Certifying the spin gap of the cation of 3-aminoacrolein in the Hubbard model

The neutral parent is C₃H₅NO, with the SMILES NC=CC=O. Its five heavy atoms, numbered in that order, have one π orbital each, and the four bonds are 1–2–3–4–5. The Hamiltonian is H = −t Σ hᵢⱼ + Σ εᵢnᵢ + U Σ nᵢ↑nᵢ↓, where hᵢⱼ = Σσ (c†ᵢσ cⱼσ + h.c.) hops along a bond. Here t = 1 and U = 2, so energies are in units of t. The site energy εᵢ is −2.5 on nitrogen 1, −1 on oxygen 5, and 0 elsewhere.

For five π electrons in this finite lattice model, E(S) is the lowest energy with total spin S. Which spin lies lowest, and by how much?

Bounds are rounded outwards (lower ones down, upper ones up, after a tiny safety margin that can shift even round values). Gaps and percentages come from the rounded numbers.

The Hückel levels are −2.900, −1.840, −0.838, 0.495 and 1.583, so five free electrons leave an open shell, with one in the orbital at −0.838. Atom by atom, the frontier orbital is (0.27, −0.44, −0.64, −0.09, 0.56) at −0.838.

S | multiplets | free electrons | E(S) ≤ (numerical eigenvector)
1/2 | 75 | −10.32 | −7.790
3/2 | 24 | −7.98 | −6.216
5/2 | 1 | −3.50 | −3.499

The trial states suggest Δ = E(3/2) − E(1/2) ≈ 1.574, but a positive lower bound on Δ needs a lower bound on E(3/2) above −7.790. We minimize ⟨H⟩ over moments for which ⟨A†B⟩ is a positive semidefinite matrix, and verify the dual solution in interval arithmetic. The sector enters as ⟨A†Z⟩ = 0 for Z = Σnᵢ − 5 and the total Sᶻ − S and S⁺, which annihilate a multiplet's top state. Rung 0 draws A and B from 1, cᵢσ, nᵢ, nᵢ↑nᵢ↓, cᵢ↑cᵢ↓ and the spins Sᵢ, and each later rung adds a family, all together with adjoints, spin-rotated images and i ↔ j.

rung | added | moments | seconds | E(1/2) ≥ | E(3/2) ≥ | Δ ≥ | Δ ≤
0 | – | 145 and 145 | 0.2 | −9.030 | −6.989 | 0.801 | 2.814
1 | nᵢ↓cᵢ↑ on the 5 atoms | 205 and 205 | 0.2 | −7.910 | −6.321 | 1.469 | 1.694
2 | Sᶻᵢcⱼ↑ + S⁻ᵢcⱼ↓ on the 4 bonds | 352 and 352 | 0.5 | −7.825 | −6.227 | 1.563 | 1.609
3 | Sᶻᵢcₖ↑ + S⁻ᵢcₖ↓ on the 3 pairs i, k two bonds apart | 519 and 519 | 1.3 | −7.810 | −6.222 | 1.568 | 1.594
4 | nᵢcⱼ↑ on the 4 bonds | 741 and 741 | 3.2 | −7.798 | −6.217 | 1.573 | 1.582

Rung 0 is the first to prove Δ > 0, and the last bracket is 0.57% as wide as the expected gap. For the other spins, a certified diagonalization gives E(5/2) ≥ −3.501. So the ground state is a doublet, and these bounds put every other spin at least 1.573 higher. Here the sectors are small enough for verified Cholesky factorizations of H − E. With the numerical eigenvectors they give −7.7904 ≤ E(1/2) ≤ −7.7903 and −6.2164 ≤ E(3/2) ≤ −6.2163, so 1.5739 ≤ Δ ≤ 1.5741. The differences of each rung's two lower bounds, 1.589, 1.598, 1.588 and 1.581 from rung 1 on, are only estimates. At rung 4, a rotation-invariant mixture with only ⟨S²⟩ ≥ 15/4 has 352 moments and gives E(3/2) ≥ −6.854, a loss of 0.637. Keeping Sᶻ = 3/2 but dropping the condition on S⁺ gives −6.217, with no loss at these digits.

Some uncertified moments at rung 4, beside the trial states', are:

moment | S = 1/2, optimum | S = 1/2, trial | S = 3/2, optimum | S = 3/2, trial
⟨Sᶻ₁⟩ | 0.078 | 0.076 | 0.149 | 0.148
⟨Sᶻ₂⟩ | 0.047 | 0.046 | 0.197 | 0.197
⟨Sᶻ₃⟩ | 0.207 | 0.210 | 0.271 | 0.271
⟨Sᶻ₄⟩ | −0.055 | −0.060 | 0.398 | 0.398
⟨Sᶻ₅⟩ | 0.224 | 0.227 | 0.485 | 0.486
⟨h₁₂⟩ | 1.339 | 1.344 | 1.025 | 1.026
⟨h₂₃⟩ | 0.990 | 0.984 | 0.995 | 0.995
⟨h₃₄⟩ | 1.084 | 1.080 | 0.596 | 0.596
⟨h₄₅⟩ | 1.401 | 1.405 | 0.151 | 0.151
electrons per orbital at −2.900 | 1.933 | 1.937 | 1.929 | 1.930
electrons per orbital at −1.840 | 1.910 | 1.912 | 1.027 | 1.026
electrons per orbital at −0.838 | 1.034 | 1.029 | 1.017 | 1.017
electrons per orbital at 0.495 | 0.081 | 0.078 | 0.963 | 0.963
electrons per orbital at 1.583 | 0.042 | 0.043 | 0.064 | 0.064